Casimir bounds for Fe₈ as a sulfide-bridged singly bridged double cubane

Sites 1, 2, 3, 6, 7, 8 are Fe³⁺ (s = 5/2); sites 4, 5 are Fe²⁺ (s = 2). H = Σ J Sᵢ·Sⱼ over 13 bonds (model values, cm⁻¹):
J = 250 on 1–4, 2–4, 3–4, 5–6, 5–7, 5–8
J = 200 on 1–2, 1–3, 2–3, 6–7, 6–8, 7–8
J = 150 on 4–5
Bound E₀, the lowest of its 1,166,400 energies, by splitting H into solvable pieces.

Bounds are rounded outwards (lower ones down, upper ones up). Gaps, the slack and its shares come from the printed numbers.

If H is a sum of pieces, E₀ is at least the sum of their lowest eigenvalues. S(A) sums the spins on the sites A, so S(A)² = Σ s(s+1) + 2Σ Sᵢ·Sⱼ. Two such spins of sizes a and b, coupled to c (written a ⊗ b → c), have S(A)·S(B) = [c(c+1) − a(a+1) − b(b+1)]/2. Images are under the 72 symmetries generated by (2 3), (7 8), (6 7), (1 2) and (1 6)(2 7)(3 8)(4 5).

Minimizing each bond, E₀ ≥ −6×200×(5/2)×(5/2 + 1) − 6×250×2×(5/2 + 1) − 150×2×(2 + 1) = −21900. That would need S₄·S(1,2,3,5) = −3×7 − 6 = −27, below its minimum −21.

A star is a site with some of its neighbours. A linear program shares the couplings among stars:
  75 S₄·S(1,2,3,5) ≥ −75×2×(19/2 + 1) = −1575; likewise S₅·S(4,6,7,8)
  100 S₁·S(2,3,4) ≥ −100×(5/2)×(7 + 1) = −2000; likewise S₂·S(1,3,4), S₃·S(1,2,4), S₆·S(5,7,8), S₇·S(5,6,8) and S₈·S(5,6,7)
  75 S₄·S(1,2,3) ≥ −75×2×(15/2 + 1) = −1275; likewise S₅·S(6,7,8)
Pairs in several pieces get their full J: 2×100 = 200 on 1–2; 100 + 2×75 = 250 on 1–4; 2×75 = 150 on 4–5 (and pairs equivalent by symmetry). So E₀ ≥ −2×1575 − 6×2000 − 2×1275 = −17700. No weights do better: ⟨Sᵢ·Sⱼ⟩ = −43/6 on 1–2, 1–3, 2–3, 6–7, 6–8, 7–8; −17/3 on 1–4, 2–4, 3–4, 5–6, 5–7, 5–8; −4 on 4–5 obeys all such inequalities at this energy. But it makes S(1,2,3,4)² = 32.25 + 2×(−3×43/6 − 3×17/3) = −44.75, below its minimum 0.75.

Adding triangles and tetrahedra:
  100 S(1,2,3,4)² ≥ 100×(1/2)×(3/2) = 75; likewise S(5,6,7,8)²
  25 S₄·S(1,2,5) ≥ −25×2×(7 + 1) = −400; likewise S₄·S(1,3,5), S₄·S(2,3,5), S₅·S(4,6,7), S₅·S(4,6,8) and S₅·S(4,7,8)
Pairs in several pieces get their full J: 200 + 2×25 = 250 on 1–4; 6×25 = 150 on 4–5 (and pairs equivalent by symmetry). Subtract the squares' s(s+1) terms, 600×8.75 + 200×6 = 6450. So E₀ ≥ 2×75 − 6×400 − 6450 = −8700. Bicliques such as S(1,2)·S(3,4) gain nothing.

S(A)², S(B)² and S(A)·S(B) commute, so mixed pieces are solvable too, bonded or not:
  75 S₄·S(1,2,3,5) + 15 S(1,2,3,5)² is least at 2 ⊗ 9/2 → 5/2: 75×(−11) + 15×24.75 = −453.75 [2 images]
  175 S₄·S(1,2,3) + 75 S(1,2,3)² is least at 2 ⊗ 5/2 → 1/2: 175×(−7) + 75×8.75 = −568.75 [2 images]
  −30 S₄·S(6,7,8) + 10 S(6,7,8)² is least at 2 ⊗ 5/2 → 9/2: −30×5 + 10×8.75 = −62.5 [2 images]
Pairs in several pieces get their full J: 150 + 30 + 20 = 200 on 1–2; 175 + 75 = 250 on 1–4; 30 − 30 = 0 on 1–5; 2×75 = 150 on 4–5 (and pairs equivalent by symmetry). Subtract the squares' s(s+1) terms, 30×6 + 600×8.75 = 5430. So E₀ ≥ −2×453.75 − 2×568.75 − 2×62.5 − 5430 = −7600.

Any state's mean energy bounds E₀ from above. A collinear state with 2, 3, 5, 6 down frustrates 1–4, 2–3, 5–6, 7–8 and gives −8×1250 − 600 + 4×1250 = −5600. In a coupled state Sᵢ acts as gᵢS(A) (projection theorem), with g = 1 at first. Joining A to B adds the energy K times the product S(A)·S(B), where K = Σ J gᵢgⱼ over the bonds between them:
  Align S(3,5) to 9/2: g = 4/9 for s = 2 and 5/9 for s = 5/2.
  Align S(4,7) to 9/2: g = 4/9 for s = 2 and 5/9 for s = 5/2.
  S₁ with S₂, 5/2 ⊗ 5/2 → 0: product (0 − 8.75 − 8.75)/2 = −8.75, K = 200, energy −1750.
  S₆ with S₈, 5/2 ⊗ 5/2 → 0: product (0 − 8.75 − 8.75)/2 = −8.75, K = 200, energy −1750.
  S(3,5) with S(4,7), 9/2 ⊗ 9/2 → 0: product (0 − 24.75 − 24.75)/2 = −24.75, K = 2×250×(4/9)×(5/9) + 150×(4/9)×(4/9) = 12400/81, energy −34100/9.
So E₀ ≤ −2×1750 − 34100/9 = −65600/9, with S = 0.

method | certified E₀ | relative gap to −7426.8
13 bonds | ≥ −21900.0 | 195%
+ 46 stars | ≥ −17700.0 | 138%
+ 10 triangles and tetrahedra | ≥ −8700.0 | 17%
+ 6 bicliques | ≥ −8700.0 | 17%
6 pieces as above | ≥ −7600.0 | 2.3%
SDP, ⟨O†O⟩ ≥ 0 for O linear in the spins (5 moments, <0.1 s) | ≥ −8025.1 | 8.1%
SDP, O quadratic (37 moments, <0.1 s) | ≥ −7452.2 | 0.34%
collinear | ≤ −5600.0 | 25%
coupled | ≤ −7288.8 | 1.9%
matrix-product state (17 multiplets kept, S = 0, 1 s) | ≤ −7426.8 | 0

Uncertified ⟨Sᵢ·Sⱼ⟩, averaged over images, in the matrix-product state (coupled state in brackets): −2.92 (−2.92) on 1–2, −2.24 (−2.04) on 1–4, −3.80 (−4.89) on 4–5. The last split's slack, −7426.8 + 7600 = 173.2, divides among its pieces by how far their means in that state (from unrounded correlations) exceed their minima:
piece | mean | minimum | share with images
175 S₄·S(1,2,3) + 75 S(1,2,3)² | −518.8 | −568.75 | 58%
75 S₄·S(1,2,3,5) + 15 S(1,2,3,5)² | −431.8 | −453.75 | 25%
−30 S₄·S(6,7,8) + 10 S(6,7,8)² | −48 | −62.5 | 17%